Bounds on the strength of the ¹A₁ → ¹B₁ line of PNO

PNO is linear, in the order P–N–O along z. It has P–N = 1.53 Å and N–O = 1.18 Å. Ĥ is the Coulomb Hamiltonian of 16 electrons (14 more are frozen) in 11 orbitals: 6σ² 7σ² 8σ² 2π⁴ 9σ² 3π⁴ of Hartree–Fock (RHF) in cc-pVDZ, and the lowest 3 of the 4 virtual combinations closest to the STO-3G space. Its rounded integrals define a finite-basis problem, not the continuum one. Energies are in mEh, with totals counted from E(RHF) = −469.950 Eh. The Fock levels are 6σ −1553 (56% on O), 7σ −1123 (57% on N), 8σ −774 (73% on O), 2π −677, 9σ −581 (84% on P), 3π −368 (50% on P), 4π 144 (45% on P) and 10σ 395 (60% on P). Percentages are uncertified weights of orbitals on atoms and, below, of vectors in excitations i → a of the RHF determinant (only the largest are listed). The active orbitals are then relaxed to minimize the mean energy of the two states below (CASSCF), and keep their names.

ψ₀ is the lowest of 2377 ¹A₁ states and ψ₁ the lowest of 2250 ¹B₁ states (in C₂v), ω above it. In the full point group, either may be one component of a degenerate level. Bound T = |⟨ψ₁|Σx|ψ₀⟩|, with the sum over electrons, in bohr, and this component's oscillator strength f = ⅔ωT² (ω in Eh), given sharp floors under the next level of each symmetry. The trial pairs φ₀, φ₁ start from the determinant with RHF's occupations and its best combination of single excitations (rank 0/1), and are improved by the Ritz method in their Krylov spaces. Bounds are rounded outwards. Widths are taken from the printed bounds; other table entries, intermediate steps and diagnostics use unrounded values.

As an exception, the bounds on f come from the printed ones on T and ω. The sines s₀ and s₁ and the margin e are rounded up, and the percentage after “at least” down.

ψ₁ is 77% 3π → 10σ and 5.1% 9σ → 4π. The second levels, rounded down and proved by untimed Cholesky factorizations, are β = 42 for ¹A₁ (87% 3π → 4π) and 233 for ¹B₁ (67% 9σ → 4π). Filling the highest eigenvalues of x in these orbitals, 1.25, 0.7, 0.63, 0, 0, 0, 0 and 0, with 16 electrons gives ‖Σx‖ ≤ 5.2.

A trial state with mean energy E and spread σ is within an angle tan θ ≤ σ/(β − E) of its target; call the resulting sines s₀ and s₁. Let t = |⟨φ₁|Σx|φ₀⟩|, and let Δ_j = √(‖Σx φ_j‖² − t²) be the size of whatever else the operator makes of φ_j. Splitting each ψ along and across its φ, Cauchy–Schwarz puts T within e = s₁Δ₀ + s₀Δ₁ + s₀s₁‖Σx‖ of t cos θ₀ cos θ₁.

At Krylov 16, tan θ₀ ≤ 1.587/(42 + 145.298) and tan θ₁ ≤ 7.600/(233 − 145.035), so s₀ = 0.00848 and s₁ = 0.0861. There t = 0.2168, Δ₀ = 1.26 (53% 9σ → 4π and 26% 8σ → 4π) and Δ₁ = 1.43 (28% 9σ 3π → 4π 10σ and 17% 7σ → 10σ). So e = 0.0861×1.26 + 0.00848×1.43 + 0.00848×0.0861×5.2 ≈ 0.125, and T lies between 0.9963×0.2168 − e and 0.2168 + e, in [0.09, 0.35]. Temple's corrections σ²/(β − E) are 0.0135 and 0.657, which put ω in [289.67, 290.35] about E₁ − E₀ = 290.333.
trial pair | dimensions | ms | t | Δ₀ | Δ₁ | s₀ | s₁ | T | ω | f
rank 0/1 | 1/6 | 0.3 | 0.3994 | 1.32 | 1.67 | no bound, as E > β | – | – | – | –
Krylov 2 | 2/2 | 15 | 0.3655 | 1.26 | 1.57 | 0.846 | 0.985 | [0, 7.3] | [−1055, 674] | ≤ 24
Krylov 4 | 4/4 | 25 | 0.3317 | 1.23 | 1.49 | 0.484 | 0.789 | [0, 4.1] | [163, 350] | [0, 4.0]
Krylov 6 | 6/6 | 33 | 0.3135 | 1.24 | 1.47 | 0.236 | 0.521 | [0, 2.0] | [261, 304] | [0, 0.82]
Krylov 8 | 8/8 | 41 | 0.2914 | 1.24 | 1.46 | 0.116 | 0.436 | [0, 1.3] | [271, 295] | [0, 0.34]
Krylov 12 | 12/12 | 58 | 0.2405 | 1.25 | 1.43 | 0.0356 | 0.196 | [0, 0.58] | [287.0, 290.9] | [0, 0.066]
Krylov 16 | 16/16 | 75 | 0.2168 | 1.26 | 1.43 | 0.00848 | 0.0861 | [0.09, 0.35] | [289.67, 290.35] | [0.001, 0.024]
Krylov 24 | 24/24 | 110 | 0.1952 | 1.26 | 1.42 | 0.00105 | 0.0214 | [0.166, 0.224] | [290.181, 290.223] | [0.0053, 0.0098]

At Krylov 24, 94% of e comes from the upper state's angle alone; the upper state is 88 below its β, and the lower one 187. T's interval, of first order in the errors, is 30% of its middle wide, while ω's, of second order, is 0.014%. This space has no diffuse or outer correlating orbitals, so the real line can lie far from the model's. The starting pair gives f = 0.0312, at least 218% too high.

Varying N–O, with new orbitals, Krylov 24 gives (omitting any geometry where the exact T or ω is too small, or ψ₁ is far from the starting φ₁):
N–O | upper state | s₀ | s₁ | T | ω
1.00 Å | 83% 3π → 10σ | 0.000367 | 0.00516 | [0.348, 0.362] | [294.983, 294.987]
1.18 Å | 77% 3π → 10σ | 0.00105 | 0.0214 | [0.166, 0.224] | [290.181, 290.223]
1.40 Å | 72% 3π → 10σ | 0.000635 | 0.0133 | [0.065, 0.101] | [263.648, 263.661]

So T falls at each step from 1.00 Å to 1.40 Å. The energy ω falls at each step from 1.00 Å to 1.40 Å.